Two strictly correlated electrons in a spherical harmonic dot

In continuous three-dimensional space, two electrons have the angle-averaged density ρ of oscillator orbitals of unit length. By radial nodes and angular momentum, the occupations are 3/2 in (0, 0) and 1/2 in (0, 3). Pairs at distance d repel with w = 1/d. V is the least mean repulsion of any plan, a joint distribution of the two positions with density ρ.

Bounds on the repulsion are rounded outwards (lower ones down, upper ones up). Percentages come from the printed numbers, and the most that a wavefunction can save is rounded up.

The distance is at most r₁ + r₂, with equality on opposite sides of the centre. Its mean is therefore at most ∫rρ ≈ 1.5·1.128 + 0.5·2.063 ≈ 2.724, and as w is falling and convex, V ≥ w(∫rρ) ≥ 0.367. Placing the second electron at −r₁ gives V ≤ ∫ρ/(4r) ≤ 0.488. Convexity also makes it best to match small radii with large ones, since swapping partners brings two distances closer together whenever one pair has both larger radii. With N(r) the mean number within r, the optimal plan has N(r₁) = t and N(r₂) = 2 − t, for t uniform in (0, 1). The two radii meet at r = 1.28.

To bound its energy, cut t into K equal slices. Since w is convex, a pair's mean repulsion in a slice is at least w at its mean distance (Jensen), and at most the chord of w there, drawn across all distances that the positions' ranges allow (w at the least, if they are unbounded). For K = 5, with the chords from unrounded radii:
t | inner radius | outer radius | mean distance | repulsion ≥ | ≤
0 to 0.2 | 0 to 0.603 | 2.24 to ∞ | 0.441 + 2.58 | 0.331 | 0.446
0.2 to 0.4 | 0.603 to 0.800 | 1.91 to 2.24 | 0.706 + 2.06 | 0.361 | 0.365
0.4 to 0.6 | 0.800 to 0.964 | 1.66 to 1.91 | 0.883 + 1.78 | 0.375 | 0.378
0.6 to 0.8 | 0.964 to 1.12 | 1.46 to 1.66 | 1.04 + 1.56 | 0.384 | 0.387
0.8 to 1 | 1.12 to 1.28 | 1.28 to 1.46 | 1.20 + 1.37 | 0.389 | 0.391

Averaging over the slices, with the last upper bound standing for V in gap/V:
K | V ≥ | V ≤ | gap/V | time
1 | 0.367 | 0.780 | 112% | <0.01 s
2 | 0.367 | 0.480 | 31% | <0.01 s
5 | 0.3680 | 0.3934 | 6.9% | 0.01 s
20 | 0.3685 | 0.3717 | 0.87% | 0.03 s
100 | 0.36853 | 0.36889 | 0.098% | 0.2 s
500 | 0.368540 | 0.368583 | 0.012% | 0.7 s

The dual certificate is the Kantorovich potential u, with u′(r) = w′(r + f), where f is the partner's radius, and u(∞) = 0. Then u(r₁) + u(r₂) − w(d) is greatest on the plan, where it equals 0.698, so V = ∫ρu − 0.698. Uncertified values:
r | N(r) | f | w(r + f) | u(r) | u(f)
0.21 | 0.010 | 3.14 | 0.299 | 0.683 | 0.314
0.36 | 0.049 | 2.74 | 0.323 | 0.668 | 0.353
0.54 | 0.150 | 2.36 | 0.345 | 0.648 | 0.395
0.71 | 0.301 | 2.055 | 0.362 | 0.627 | 0.433
0.84 | 0.447 | 1.84 | 0.373 | 0.609 | 0.461
0.96 | 0.595 | 1.667 | 0.381 | 0.592 | 0.486
1.1 | 0.774 | 1.483 | 0.387 | 0.571 | 0.513
1.2 | 0.900 | 1.37 | 0.389 | 0.556 | 0.531
1.3 | 1.021 | 1.264 | 0.390 | 0.541 | 0.547
1.6 | 1.343 | 1.01 | 0.383 | 0.496 | 0.585
1.9 | 1.595 | 0.804 | 0.370 | 0.453 | 0.614
2.4 | 1.865 | 0.519 | 0.343 | 0.390 | 0.650

Two independent electrons with this density would repel by half the Hartree energy, 0.6656. Keeping one inside r = 1.28 and one outside, at random angles, gives the outer one's ⟨1/r⟩ = 0.5631, which gains 35% of the possible saving. No wavefunction with this density can save more than 44.7% of the 0.6656.